C₃¹⁷⁺ as an obtuse triangle: a lower bound from the local energy, built term by term

An electron moves around these fixed nuclei, with positions (x, y, z) in bohr:
  1: charge 6 at (−0.101, 0.024, 0)
  2: charge 6 at (0.034, 0.314, 0)
  3: charge 6 at (0.068, −0.339, 0)
E is the ground-state energy. In atomic units, without the constant repulsion between the nuclei, H = −∇²/2 + V, where V is the sum over the nuclei of −(charge)/(distance from the nucleus). Write Δ for ∇².
A variational calculation with many Gaussians gives E ≈ −53.549 (computed). The task is to prove a lower bound without a basis set.

Terms that are alike share a coefficient, and are written as sums:
  Σ is over all the nuclei
  Σ_A is over nucleus 1
  Σ_B is over nucleus 2
  Σ_C is over nucleus 3
  Σ_K is over the pair (1, 2), 0.32 apart
  Σ_L is over the pair (1, 3), 0.40 apart
  Σ_M is over the pair (2, 3), 0.65 apart
Inside a sum, a is the electron's distance from the first nucleus and b from the second. So |∇a| = 1 and Δa = 2/a, and c = ∇a·∇b is the cosine of the angle between the directions to the two nuclei. Also r² = x² + y² + z².

The local energy of φ = exp(−S) is
  W = Hφ/φ = V + ΔS/2 − |∇S|²/2.
For any state ψ, integration by parts gives ⟨ψ|H − W|ψ⟩ = ∫|∇ψ − ψ∇φ/φ|²/2 ≥ 0, so E ≥ inf W (Barta's inequality). Here S must be finite inside the region. It may have cusps, but no kink across a surface, which would add a delta function to W. W is concave in the coefficients of S, so optimizing them is a convex problem with one constraint for each configuration, and only a few constraints are active. Adding a multiple of f to S changes W at the rate Δf/2 − ∇S·∇f. It can raise the best bound by at most its coefficient times the sum of these rates, weighted by the active constraints' Lagrange multipliers. Limits are for ε → 0⁺. Where W diverges, the constraint is that its leading coefficient is not negative, and the rates are those of that coefficient. The rates use the printed coefficients. Multipliers and optimized values are only computed. The multipliers add up to 1, apart from those where W diverges, and negligible ones are left out. “Proved” means that W ≥ the bound was verified for all configurations by interval arithmetic on boxes, with 1/r as a coordinate far away, and with each pole bounded through its coefficient. Proved bounds are rounded down, and the gaps and their percentages come from the bounds and E as printed.

Start with S = α Σ_A(a) + β Σ_B(a) + γ Σ_C(a), a product of orbitals on all the nuclei. W's poles at the nuclei must not be negative, so α ≥ 6, β ≥ 6 and γ ≥ 6. But far away all the ∇a are parallel, so |∇S|² tends to at least 324, and the best bound is only −162. S needs each cusp only near its own nucleus.

Each new term comes from a scan of simple ones, with additive constants sized from the variational calculation. Every candidate in turn is added, with all the coefficients roughly optimized, and one is picked by how close its bound comes to the computed E, with a penalty for a long formula. The other candidates shown are sampled afterwards, favouring those that gain, but leaving out any that beat it or nearly tie. Pairs of the candidates shown are tried too, though some may be skipped. A pair is kept only if it looks clearly better than those tried that include the term picked and have no tiny coefficient. The search also tries dropping a term that it added earlier. These tries are reported only when they are adopted.

Round 1. About 220 candidates are tried for a term δf, including these:
  f = Σ_B(√(0.05 + a²)), Δf = Σ_B(3/√(0.05 + a²) − a²/((0.05 + a²)√(0.05 + a²))).
  f = Σ_C(ln(0.5 + a)), Δf = Σ_C(2/(a(0.5 + a)) − 1/(0.5 + a)²).
  f = x²/√(0.01 + r²), Δf = −7x²/((0.01 + r²)√(0.01 + r²)) + 3r²x²/((0.01 + r²)²√(0.01 + r²)) + 2/√(0.01 + r²).
  f = Σ_L(ln(a + b)), Δf = Σ_L(2/(a(a + b)) + 2/(b(a + b)) − 2(1 + c)/(a + b)²).
  f = ln(1.5 Σ_A(exp(−6a)) + Σ_B(exp(−6a)) + Σ_C(exp(−6a))).
With all the coefficients optimized again:
  f | best δ | bound
  Σ_B(√(0.05 + a²)) | −0.25 | −157.6
  Σ_C(ln(0.5 + a)) | 0.16 | −159.1
  x²/√(0.01 + r²) | no gain (meaning under about 1% of what is left to gain)
  Σ_L(ln(a + b)) | 3.3 | −156.5
  ln(1.5 Σ_A(exp(−6a)) + Σ_B(exp(−6a)) + Σ_C(exp(−6a))) | −1.0 | −55.5
Keep ln(1.5 Σ_A(exp(−6a)) + Σ_B(exp(−6a)) + Σ_C(exp(−6a))), so that S = α Σ_A(a) + β Σ_B(a) + γ Σ_C(a) + δ ln(1.5 Σ_A(exp(−6a)) + Σ_B(exp(−6a)) + Σ_C(exp(−6a))).
With δ = −1.03, γ = 0.7, β = 1.17 and α = 0.9, E ≥ −55.55 is proved, which leaves a gap of 2.0 to the computed E.
At the optimum, the active constraints are:
  (1) (−0.14, 0.24, 0), 0.19 from nucleus 2: multiplier 0.65
  (2) (−0.15, −0.13, 0), 0.16 from nucleus 1: multiplier 0.31
  (3) (0.07, −0.37, 0), 0.031 from nucleus 3: multiplier 0.04

Round 2. About 200 candidates are tried for a term ηf, including these:
  f = Σ_M(ab/(0.5 + a + b)), Δf = Σ_M(2a/(b(0.5 + a + b)) + 2b/(a(0.5 + a + b)) + 2c/(0.5 + a + b) − 2a(2 + c)/(0.5 + a + b)² − 2b(2 + c)/(0.5 + a + b)² + 4ab(1 + c)/(0.5 + a + b)³).
  f = ln(Σ(exp(−12a))), for which, with m for the sum, ∇m = Σ((−12 exp(−12a))∇a), Δm = Σ((144 − 24/a) exp(−12a)) and Δf = Δm/m − |∇m|²/m².
  f = 1/(0.1 + r²), Δf = 8r²/(0.1 + r²)³ − 6/(0.1 + r²)².
  f = ln(Σ(a)), for which, with m for the sum, ∇m = Σ((1)∇a), Δm = Σ(2/a) and Δf = Δm/m − |∇m|²/m².
  f = Σ_L((a − b)²), Δf = Σ_L(12 − 4a/b − 4b/a − 4c).
  f = Σ_K(ln(a² + b²)), Δf = Σ_K(12/(a² + b²) − 4a²/(a² + b²)² − 4b²/(a² + b²)² − 8abc/(a² + b²)²).
  f = x²/√(0.01 + r²).
With all the coefficients optimized again:
  f | rates at (1), (2), (3) | weighted sum | best η | bound
  Σ_M(ab/(0.5 + a + b)) | 0.35, 0.12, 13 | 0.78 | 0.49 | −55.22
  ln(Σ(exp(−12a))) | 24, 19, −280 | 10 | 0.029 | −55.36
  1/(0.1 + r²) | 54, 30, 100 | 48 | 0.0058 | −55.28
  ln(Σ(a)) | −2.6, −1.7, 5.2 | −2.0 | −0.34 | −54.95
  Σ_L((a − b)²) | −2.8, 4.1, −23 | −1.5 | −0.020 | −55.50
  Σ_K(ln(a² + b²)) | 18, −20, −26 | 4.5 | 0.0061 | −55.51
  x²/√(0.01 + r²) | −1.5, −2.7, 2.3 | −1.7 | −0.10 | −55.38
Keep ln(Σ(a)), so that S = α Σ_A(a) + β Σ_B(a) + γ Σ_C(a) + δ ln(1.5 Σ_A(exp(−6a)) + Σ_B(exp(−6a)) + Σ_C(exp(−6a))) + η ln(Σ(a)).
With η = −0.34, δ = −1.02, γ = 1.09, β = 1.52 and α = 1.2, E ≥ −55.01 is proved, which leaves a gap of 1.5.

Round 3. About 200 candidates are tried for a term ζf, including these:
  f = Σ_L((a − b)²/(a + b)²), Δf = Σ_L(4(a − b)/(a(a + b)²) − 4(a − b)/(b(a + b)²) + 4(1 − c)/(a + b)² − 4(a − b)²/(a(a + b)³) − 4(a − b)²/(b(a + b)³) + 12(1 + c)(a − b)²/(a + b)⁴).
  f = xy/√(0.1 + r²), Δf = 3r²xy/((0.1 + r²)²√(0.1 + r²)) − 7xy/((0.1 + r²)√(0.1 + r²)).
  f = Σ_M((a − b)⁴), Δf = Σ_M(8(a − b)³/a − 8(a − b)³/b + 24(1 − c)(a − b)²).
  f = z²/√(0.1 + r²), Δf = −7z²/((0.1 + r²)√(0.1 + r²)) + 3r²z²/((0.1 + r²)²√(0.1 + r²)) + 2/√(0.1 + r²).
With all the coefficients optimized again:
  f | best ζ | bound
  Σ_L((a − b)²/(a + b)²) | 0.0099 | −54.88
  xy/√(0.1 + r²) | 0.038 | −54.91
  Σ_M((a − b)⁴) | −0.39 | −54.62
  z²/√(0.1 + r²) | 0.12 | −54.72
Keep Σ_M((a − b)⁴), so that S = α Σ_A(a) + β Σ_B(a) + γ Σ_C(a) + δ ln(1.5 Σ_A(exp(−6a)) + Σ_B(exp(−6a)) + Σ_C(exp(−6a))) + η ln(Σ(a)) + ζ Σ_M((a − b)⁴).
With ζ = −0.4, η = −0.33, δ = −0.924, γ = 1.1, β = 1.58 and α = 1.68, E ≥ −54.67 is proved, which leaves a gap of 1.1.

Round 4. About 200 candidates are tried for a term κf, including these:
  f = y²/(0.05 + r²), Δf = 2/(0.05 + r²) − 14y²/(0.05 + r²)² + 8r²y²/(0.05 + r²)³.
  f = ln(Σ_A(exp(−8a)) + 0.5 Σ_B(exp(−8a)) + Σ_C(exp(−8a))).
  f = Σ_B(√(0.01 + a²)), Δf = Σ_B(3/√(0.01 + a²) − a²/((0.01 + a²)√(0.01 + a²))).
  f = Σ_M(1/(a + b)), Δf = Σ_M(−2/(a(a + b)²) − 2/(b(a + b)²) + 4(1 + c)/(a + b)³).
With all the coefficients optimized again:
  f | best κ | bound
  y²/(0.05 + r²) | −0.024 | −54.46
  ln(Σ_A(exp(−8a)) + 0.5 Σ_B(exp(−8a)) + Σ_C(exp(−8a))) | 0.20 | −54.32
  Σ_B(√(0.01 + a²)) | 0.21 | −54.57
  Σ_M(1/(a + b)) | no gain
Keep ln(Σ_A(exp(−8a)) + 0.5 Σ_B(exp(−8a)) + Σ_C(exp(−8a))), so that S = α Σ_A(a) + β Σ_B(a) + γ Σ_C(a) + δ ln(1.5 Σ_A(exp(−6a)) + Σ_B(exp(−6a)) + Σ_C(exp(−6a))) + η ln(Σ(a)) + ζ Σ_M((a − b)⁴) + κ ln(Σ_A(exp(−8a)) + 0.5 Σ_B(exp(−8a)) + Σ_C(exp(−8a))).
With κ = 0.2, ζ = −0.4, η = −0.3, δ = −1.25, γ = 0.98, β = 1.43 and α = 1.5, E ≥ −54.36 is proved, which leaves a gap of 0.81.
At the optimum, the active constraints are:
  (1) (0.04, 0.08, 0), 0.15 from nucleus 1: multiplier 0.42
  (2) (−0.182, −0.029, 0), 0.097 from nucleus 1: multiplier 0.3
  (3) (0.156, 0.389, 0), 0.14 from nucleus 2: multiplier 0.26
  (4) (−0.24, 0.2, 0), 0.22 from nucleus 1: multiplier 0.02

Round 5. About 190 candidates are tried for a term νf, including these:
  f = x/(0.05 + r²)², Δf = 24r²x/(0.05 + r²)⁴ − 20x/(0.05 + r²)³.
  f = 1/(0.1 + r²).
  f = 1/(0.01 + r²), Δf = 8r²/(0.01 + r²)³ − 6/(0.01 + r²)².
  f = ln(Σ(1/(0.2 + a²))), for which, with m for the sum, ∇m = Σ((−2a/(0.2 + a²)²)∇a), Δm = Σ(8a²/(0.2 + a²)³ − 6/(0.2 + a²)²) and Δf = Δm/m − |∇m|²/m².
  f = ln(Σ(1/(0.5 + a)⁴)), for which, with m for the sum, ∇m = Σ((−4/(0.5 + a)⁵)∇a), Δm = Σ(20/(0.5 + a)⁶ − 8/(a(0.5 + a)⁵)) and Δf = Δm/m − |∇m|²/m².
One more from the sample is left out, because its weighted sum of rates is unreliable.
With all the coefficients optimized again:
  f | rates at (1), (2), (3), (4) | weighted sum | best ν | bound
  x/(0.05 + r²)² | −2900, 910, 39, −230 | −940 | −0.00013 | −54.24
  1/(0.1 + r²) | −200, 36, 81, 89 | −50 | −0.0052 | −54.12
  1/(0.01 + r²) | −2600, 1400, 210, 440 | −610 | −0.000053 | −54.30
  ln(Σ(1/(0.2 + a²))) | −6.3, −0.68, 5.4, 3.9 | −1.4 | −0.15 | −54.21
  ln(Σ(1/(0.5 + a)⁴)) | −1.4, −2.8, 19, 19 | 3.9 | 0.063 | −54.15
Keep 1/(0.1 + r²), so that S = α Σ_A(a) + β Σ_B(a) + γ Σ_C(a) + δ ln(1.5 Σ_A(exp(−6a)) + Σ_B(exp(−6a)) + Σ_C(exp(−6a))) + η ln(Σ(a)) + ζ Σ_M((a − b)⁴) + κ ln(Σ_A(exp(−8a)) + 0.5 Σ_B(exp(−8a)) + Σ_C(exp(−8a))) + ν/(0.1 + r²).
With ν = −0.005, κ = 0.26, ζ = −0.36, η = −0.43, δ = −1.35, γ = 1.01, β = 1.47 and α = 1.54, E ≥ −54.14 is proved, which leaves a gap of 0.59.
At the optimum, the active constraints are:
  (1) (−0.24, 0.18, 0), 0.21 from nucleus 1: multiplier 0.43
  (2) (0.02, 0.11, 0), 0.15 from nucleus 1: multiplier 0.21
  (3) (−0.01, −0.18, 0), 0.18 from nucleus 3: multiplier 0.2
  (4) (0.16, 0.37, 0), 0.14 from nucleus 2: multiplier 0.08
  (5) (0.101, −0.405, 0), 0.074 from nucleus 3: multiplier 0.05
  (6) (−0.12, 0, 0), 0.031 from nucleus 1: multiplier 0.03

Round 6. About 180 candidates are tried for a term τf, including these:
  f = Σ_B(ln(0.01 + a²)), Δf = Σ_B(6/(0.01 + a²) − 4a²/(0.01 + a²)²).
  f = Σ_K((a − b)²), Δf = Σ_K(12 − 4a/b − 4b/a − 4c).
  f = Σ_M(ln(0.05 + ab)), Δf = Σ_M(2a/(b(0.05 + ab)) + 2b/(a(0.05 + ab)) + 2c/(0.05 + ab) − a²/(0.05 + ab)² − b²/(0.05 + ab)² − 2abc/(0.05 + ab)²).
  f = Σ_B(ln(0.1 + a²)), Δf = Σ_B(6/(0.1 + a²) − 4a²/(0.1 + a²)²).
  f = ln(Σ(exp(−12a))).
  f = ln(Σ(1/(0.1 + a)²)), for which, with m for the sum, ∇m = Σ((−2/(0.1 + a)³)∇a), Δm = Σ(6/(0.1 + a)⁴ − 4/(a(0.1 + a)³)) and Δf = Δm/m − |∇m|²/m².
  f = Σ_L(1/(0.1 + ab)), Δf = Σ_L(−2a/(b(0.1 + ab)²) − 2b/(a(0.1 + ab)²) − 2c/(0.1 + ab)² + 2a²/(0.1 + ab)³ + 2b²/(0.1 + ab)³ + 4abc/(0.1 + ab)³).
With all the coefficients optimized again:
  f | rates at (1), (2), (3), (4), (5), (6) | weighted sum | best τ | bound
  Σ_B(ln(0.01 + a²)) | −14, 34, −6.4, −23, −21, −28 | −3.9 | −0.0050 | −54.11
  Σ_K((a − b)²) | 1.7, 3.5, −1.1, −2.5, −0.00076, −19 | 0.48 | 0.026 | −54.11
  Σ_M(ln(0.05 + ab)) | −12.8, 12.8, 19.3, −21.0, 6.26, −4.12 | −0.45 | no gain
  Σ_B(ln(0.1 + a²)) | −3.2, 20, −3.3, 2.8, −18, −13 | 1.1 | 0.032 | −54.10
  ln(Σ(exp(−12a))) | 41, 2.6, −2.7, 17, −53, −290 | 7.6 | 0.026 | −53.98
  ln(Σ(1/(0.1 + a)²)) | 24, 3.6, −3.4, 30, −10, −270 | 4.2 | no gain
  Σ_L(1/(0.1 + ab)) | 81, −21, −59, 50, −23, −670 | 1.4 | no gain
Keep ln(Σ(exp(−12a))), so that S = α Σ_A(a) + β Σ_B(a) + γ Σ_C(a) + δ ln(1.5 Σ_A(exp(−6a)) + Σ_B(exp(−6a)) + Σ_C(exp(−6a))) + η ln(Σ(a)) + ζ Σ_M((a − b)⁴) + κ ln(Σ_A(exp(−8a)) + 0.5 Σ_B(exp(−8a)) + Σ_C(exp(−8a))) + ν/(0.1 + r²) + τ ln(Σ(exp(−12a))).
With τ = 0.025, ν = −0.008, κ = 0.23, ζ = −0.24, η = −0.5, δ = −1.396, γ = 1.021, β = 1.436 and α = 1.46, E ≥ −54 is proved, which leaves a gap of 0.45.

In all, S = 1.46 Σ_A(a) + 1.436 Σ_B(a) + 1.021 Σ_C(a) − 1.396 ln(1.5 Σ_A(exp(−6a)) + Σ_B(exp(−6a)) + Σ_C(exp(−6a))) − 0.5 ln(Σ(a)) − 0.24 Σ_M((a − b)⁴) + 0.23 ln(Σ_A(exp(−8a)) + 0.5 Σ_B(exp(−8a)) + Σ_C(exp(−8a))) − 0.008/(0.1 + r²) + 0.025 ln(Σ(exp(−12a)))
gives E ≥ −54. The gap is 0.84% of the binding energy, −E.